40 electrons with spin and two valleys in a two-dimensional parabolic dot

N = 40 electrons with spin and two valleys have H = Σ½(pᵢ² + rᵢ²) + ΣV(rᵢⱼ) on ℝ², in oscillator units, with V = 1/r for each of 780 pair distances r. E is the ground-state energy.

Bounds are rounded outwards (lower ones down, upper ones up), and the constants in the Onsager bound in the safe direction. Gaps come from the printed numbers.

Filling shells gives 4 × 1 + 8 × 2 + 12 × 3 + 16 × 4 = 120 for V = 0, of which 119 is internal. Keeping fractions x of the internal kinetic energy and y of the trap leaves 119√(xy).

Tangent: convexity in r² gives 1/r ≥ 3/(2 × 3.7) − r²/(2 × 3.7³). Over 780 pairs that uses 40 × 1/3.7³ = 0.78969 of the trap, so E ≥ 1 + 119√0.21031 + 1170/3.7, at least 371.78.

Pairs: give them 0.4 of the kinetic energy and 0.88 of the trap, as 0.8p²/40 + 0.88r²/80 + 1/r each. Its levels are certified to be at least 0.4459 if even and 0.4475 if odd, and the Young diagram [4¹⁰] allows the most even pairs, (780 − 120)/2 = 330. So E ≥ 1 + 119√(0.6 × 0.12) + 330 × 0.4459 + 450 × 0.4475 ≥ 381.45. Giving them everything, as Hall and Post do, yields 378.67.

Onsager: centre a countercharge 40 on the centre of mass, ρ = 0, with surface density ∝ √(4.8² − ρ²). In the plane its potential is at least 30π(1 − ρ²/46.08)/4.8, and its self-energy is 480π/4.8. Spreading each electron on a sphere of radius 4.8/√120 costs at most √120/4.8. As field energy is positive, ΣV + 0.85222 × ½Σρᵢ² ≥ 1 × (471.238 − 91.288) up to rounding, so E ≥ 1 + 119√0.14778 + 379.950, at least 426.69.

From above, take the closed-shell determinant at internal frequency Ω. By relative quanta q, with 1/r in units of √(πΩ/2):
q | pairs | ⟨1/r⟩ | product
0 | 975/8 | 1 | 121.875
1 | 925/4 | 1/2 | 115.625
2 | 1035/8 | 1/2 | 64.688
3 | 325/2 | 3/8 | 60.938
4 | 525/8 | 3/8 | 24.609
5 | 225/4 | 5/16 | 17.578
6 | 105/8 | 5/16 | 4.102
The sum is 409.415, so the energy is 1 + 59.5(Ω + 1/Ω) + 513.126√Ω, and Ω = 0.35 gives E ≤ 495.40.

Relative to the shift 495.40 − 120, the gaps are 33% for the tangent, 30% for pairs and 18% for Onsager, so 426.69 ≤ E ≤ 495.40.

For other N:
N | free | tangent point | tangent bound | radius | Onsager | Ω | upper
20 | 44 | 3 | 117.89 | 3.95 | 125.80 | 0.4 | 155.30
39 | 116 | 3.65 | 356.68 | 4.8 | 408.37 | 0.35 | 475.01
41 | 125 | 3.7 | 387.56 | 4.85 | 445.77 | 0.35 | 516.62
80 | 340 | 4.6 | 1174.50 | 6 | 1423.37 | 0.31 | 1581.47